Stability against breakup of α α K⁻ π⁻ π⁻

Five point charges move in continuous three-dimensional space, with H = Σ pᵢ²/2mᵢ + Σᵢ<ⱼ qᵢqⱼ/rᵢⱼ and ħ = 1. Particles 1 to 5 are α, α, K⁻, π⁻, π⁻, with charges +2, +2, −1, −1, −1 and masses 35.28, 35.28, 4.672, 1.321, 1.321 in muon masses, so that energies are in muonic hartree. Only Coulomb forces act, and nothing decays. E is the bottom of the spectrum, at zero total momentum, with identical particles symmetric in space. Labels such as 13 name groups of particles. Is there a bound state, and by how much?

All bounds are rounded outwards (lower ones down, upper ones up), with T and the required −V rounded up. Percentages come from the printed numbers and, except the first trial function's, are rounded down.

By the HVZ theorem the continuum starts at the lowest breakup into two fragments. A trial energy proves binding only against lower bounds on those. A fragment with no attraction counts as 0, and a pair with attraction −g/r and ν = 1/mᵢ + 1/mⱼ has −g²/(2ν). Triples are bounded below by a verified local energy (Barta) or by their pairs, and quadruples by a splitting into triples. Upper bounds come from Gaussians or from their own breakups. Rounded outwards:
13 (α K⁻), 23: g = 2, ν = 1/35.28 + 1/4.672, energy [−8.2514, −8.2513]
14 (α π⁻), 15, 24, 25: g = 2, ν = 1/35.28 + 1/1.321, energy [−2.5467, −2.5466]
123 (α α K⁻): [−8.2644, −8.2513], not shown to be below its pair 13
124 (α α π⁻), 125: [−2.5508, −2.5466], not shown to be below its pair 14
134 (α K⁻ π⁻), 135, 234, 235: [−8.9704, −8.9515], at least 8.4% below its pair 13
145 (α π⁻ π⁻), 245: [−3.7003, −3.6908], at least 44% below its pair 14
1234 (α α K⁻ π⁻), 1235: [−11.1122, −10.7979]
1245 (α α π⁻ π⁻): [−5.4232, −5.0932]
1345 (α K⁻ π⁻ π⁻), 2345: [−9.0797, −8.9883]

The breakups, up to symmetry, are:
fragments | their charges | energy
145 + 23 | 0, +1 | [−11.9517, −11.9421]
134 + 25 | 0, +1 | [−11.5171, −11.4981]
1234 + 5 | +2, −1 | [−11.1122, −10.7979]
1345 + 2 | −1, +2 | [−9.0797, −8.9883]
123 + 45 | +3, −2 | [−8.2644, −8.2513]
1245 + 3 | +2, −1 | [−5.4232, −5.0932]
124 + 35 | +3, −2 | [−2.5508, −2.5466]
345 + 12 | −3, +4 | 0
The lowest is 145 + 23.

A first trial function is exp(−Σ aᵢⱼrᵢⱼ²), with a₁₃ = a₂₃ = 3.5, a₁₄ = a₁₅ = a₂₄ = a₂₅ = 0.82 and the rest zero. Its kinetic energy is (3/2)Σaν ≈ (3/2)(2 × 3.5 × 0.2424 + 4 × 0.82 × 0.7853) ≈ 6.41. Each ⟨1/r⟩ is √(8/(πΩ)), where Ω is the pair's resistance in a network of conductances aᵢⱼ: Ω₁₂ = 0.3891, Ω₁₃ = Ω₂₃ = 0.2401, Ω₁₄ = Ω₁₅ = Ω₂₄ = Ω₂₅ = 0.7070, Ω₃₄ = Ω₃₅ = 0.7526, Ω₄₅ = 1.220. The potential energy is 4 × 2.558 − 4 × 3.257 − 8 × 1.898 + 2 × 1.839 + 1.445 ≈ −12.86. The total, about −6.45, is 46% short of −11.9517.

Sums of such Gaussians, symmetrized and with every aᵢⱼ locally optimized as a random search adds terms, under a growing cap on their widths, give in ball arithmetic the upper bounds U. Margins are relative, and rounded down.
Gaussians | U | margin below −11.9517 | below −11.9421 (no proof) | seconds
1 | −10.26 | −14.2% | −14.1% | 0.08
4 | −11.73 | −1.86% | −1.78% | 0.4
12 | −11.90 | −0.433% | −0.353% | 1.3
35 | −12.0149 | 0.528% | 0.609% | 2.7
100 | −12.0408 | 0.745% | 0.826% | 7.6
300 | −12.0446 | 0.777% | 0.858% | 39

U first passes −11.9517 with 35 Gaussians. The system is bound, by at least 0.0929. A separate splitting of H into triples gives E ≥ −15.766, so the binding energy is at most 3.83.

In the last trial state (⟨1/r⟩ is rounded so as to raise the energy, and ⟨r⟩ is uncertified):
pairs | qᵢqⱼ | ⟨1/r⟩ | ⟨r⟩ | ⟨r⟩ of the pair alone
12 | +4 | 1.0960 | 1.07 | –
13, 23 | −2 | 4.6073 | 0.629 | 0.182
14, 15, 24, 25 | −2 | 1.7226 | 0.908 | 0.589
34, 35 | +1 | 1.2380 | 1.11 | –
45 | +1 | 1.2613 | 1.05 | –
Its potential energy is thus V ≤ −24.088, and its kinetic energy is found to be T ≤ 19.747/m₁ + 19.747/m₂ + 32.451/m₃ + 2.6286/m₄ + 2.6286/m₅. For other masses the same state, best dilated, gives E ≤ −V²/(4T). That proves binding if it's below each breakup whose fragments don't have opposite charges, since a 1/r tail binds any that do. For a fragment of three or more, lighter particles keep the lower bound, and ones f times as heavy at worst multiply it by f. For example:
change | T | E ≤ | those breakups ≥ | verdict
m₁ × 0.8 | 12.185 | −11.904 | −11.952 (145 + 23) | undecided
m₁ × 1.25 | 11.934 | −12.155 | −13.760 (134 + 25) | undecided
m₃ × 0.8 | 13.782 | −10.525 | −11.518 (134 + 25) | undecided
m₃ × 1.25 | 10.656 | −13.612 | −13.760 (134 + 25) | undecided
m₄ × 0.8 | 12.543 | −11.564 | −11.952 (13 + 245) | undecided
m₄ × 1.25 | 11.648 | −12.453 | −13.760 (134 + 25) | undecided
m₁ and m₂ × 0.8 | 12.325 | −11.769 | −11.718 (13 + 245) | bound
m₁ and m₂ × 1.25 | 11.822 | −12.270 | −13.779 (134 + 25) | undecided
m₄ and m₅ × 0.8 | 13.040 | −11.124 | −11.952 (13 + 245) | undecided
m₄ and m₅ × 1.25 | 11.250 | −12.894 | −14.368 (134 + 25) | undecided
At the original masses it's enough that −V ≥ 23.998 > √(4 × 12.046 × 11.9517). The repulsions add up to at most 8.122 and can only raise thresholds, so they could all be 1.1% stronger.